A waveguide of width 3 with three bulges

x | 0 | 2 | 5 | 11 | 15 | 17 | 21 | 24 | 30
ceiling | 3 | 6 | 5 | 4 | 6 | 1 | −3 | −2 | −2
floor | 0 | 0 | −1 | −1 | 0 | −2 | −4 | −6 | −5

Two hard walls run straight between these heights, and level beyond them. Bound the eigenvalues λₙ of −∇² below the continuum.

Bounds are rounded outwards (lower ones down, upper ones up), and all levels with the potential V are rounded down. Gaps and percentages come from the printed numbers.

The continuum's edge is π²/9 = 1.096623. A cross-section of width w costs at least V = π²/w², so the lowest level of −f″ + Vf is a lower bound. Trial states f(x) times the local transverse ground state instead see W = V + (π²(a² + ab + b²)/3 + (a − b)²/4)/w², where a and b are the floor's and ceiling's slopes. So every level of −f″ + Wf is an upper bound (Born–Huang).

x | w | a, b | Ww²
0 to 2 | 3 to 6 | 0, 3/2 | 7π²/4 + 9/16 = 17.83
2 to 5 | 6 | −1/3, −1/3 | 10π²/9 = 10.97
5 to 11 | 6 to 5 | 0, −1/6 | 109π²/108 + 1/144 = 9.968
11 to 15 | 5 to 6 | 1/4, 1/2 | 55π²/48 + 1/64 = 11.32
15 to 17 | 6 to 3 | −1, −5/2 | 17π²/4 + 9/16 = 42.51
17 to 21 | 3 to 1 | −1/2, −1 | 19π²/12 + 1/16 = 15.69
21 to 24 | 1 to 4 | −2/3, 1/3 | 10π²/9 + 1/4 = 11.22
24 to 30 | 4 to 3 | 1/6, 0 | 109π²/108 + 1/144 = 9.968

At the energy edge − κ², the solution that decays on the left starts with f′/f = κ. By Sturm, a level lies lower exactly if f has a node or ends with f′/f < −κ. In unit steps, integrate with each step's least V at κ = 0.88, and with its largest W at κ = 0.84. The integration carries unrounded values.

to x | w there | least V | f′/f | largest W | f′/f
1 | 9/2 | 0.487 | 0.565 | 1.982 | 1.221
2 | 6 | 0.274 | 0.328 | 0.881 | 0.800
3 | 6 | 0.274 | 0.209 | 0.305 | 0.390
4 | 6 | 0.274 | 0.132 | 0.305 | 0.215
5 | 6 | 0.274 | 0.074 | 0.305 | 0.103
6 | 35/6 | 0.274 | 0.023 | 0.293 | 0.001
7 | 17/3 | 0.290 | −0.009 | 0.310 | −0.081
8 | 11/2 | 0.307 | −0.024 | 0.330 | −0.157
9 | 16/3 | 0.326 | −0.021 | 0.350 | −0.236
10 | 31/6 | 0.347 | 0.004 | 0.373 | −0.333
11 | 5 | 0.370 | 0.050 | 0.399 | −0.486
12 | 21/4 | 0.358 | 0.082 | 0.453 | −0.812
13 | 11/2 | 0.326 | 0.079 | 0.411 | −4.1
14 | 23/4 | 0.299 | 0.051 | 0.374 | node
15 | 6 | 0.274 | 0.002 | 0.343 | –
16 | 9/2 | 0.274 | −0.046 | 2.099 | –
17 | 3 | 0.487 | 0.115 | 4.723 | –
18 | 5/2 | 1.097 | 0.674 | 2.510 | –
19 | 2 | 1.579 | 1.063 | 3.922 | –
20 | 3/2 | 2.467 | 1.440 | 6.973 | –
21 | 1 | 4.386 | 2.004 | 15.689 | –
22 | 2 | 2.467 | 1.489 | 11.216 | –
23 | 3 | 1.097 | 0.961 | 2.804 | –
24 | 4 | 0.617 | 0.655 | 1.246 | –
25 | 23/6 | 0.617 | 0.578 | 0.678 | –
26 | 11/3 | 0.672 | 0.587 | 0.741 | –
27 | 7/2 | 0.734 | 0.626 | 0.814 | –
28 | 10/3 | 0.806 | 0.677 | 0.897 | –
29 | 19/6 | 0.888 | 0.735 | 0.994 | –
30 | 3 | 0.984 | 0.798 | 1.108 | –

The first ends above −0.88 with no node, so no level is below 0.3222. The second has a node, so λ₁ ≤ 0.3911. These and finer steps give these levels, where with V only the first is a bound:

step | levels with V | with W
1 | 0.3356, 0.4147, 0.5540, 0.7500, 0.8261, 0.9776 | 0.3844, 0.5380, 0.7403, 0.9649, 1.0303
1/4 | 0.3444, 0.4324, 0.5784, 0.7866, 0.8666, 1.0220 | 0.3748, 0.5198, 0.7084, 0.9151, 0.9784
1/32 | 0.3471, 0.4382, 0.5867, 0.7990, 0.8797, 1.0370 | 0.3723, 0.5150, 0.7004, 0.9018, 0.9650

Cutting off a lead 1.5 widths down with a Robin wall of coefficient κ leaves a tail that costs at least its threshold minus κ². So λₙ is at least the smaller of that and the cut region's n-th level, which finite elements bound by Lehmann–Goerisch. The same functions, with tails that decay at the rate κ, give upper bounds. Binding is the edge minus the upper bound.

n | κ | lower | upper | binding/edge | gap/binding
1 | 0.8558 | 0.364020 | 0.364021 | 66.8% | 0.00014%
2 | 0.7789 | 0.489679 | 0.489680 | 55.3% | 0.00016%
3 | 0.6624 | 0.657629 | 0.657631 | 40.0% | 0.00046%
4 | 0.4475 | 0.896254 | 0.896255 | 18.3% | 0.00050%
5 | 0.4455 | 0.898056 | 0.898059 | 18.1% | 0.0015%

Neumann cuts at x = 0 and 30 leave level 6 at or above 1.143, so exactly five levels lie below the edge. Of the binding energies of the first five, in steps of 1/32, V gives 102%, 108%, 116%, 149% and 109%, and W gives 99%, 96%, 90%, 97% and 66%. The stepped V also has one spurious level.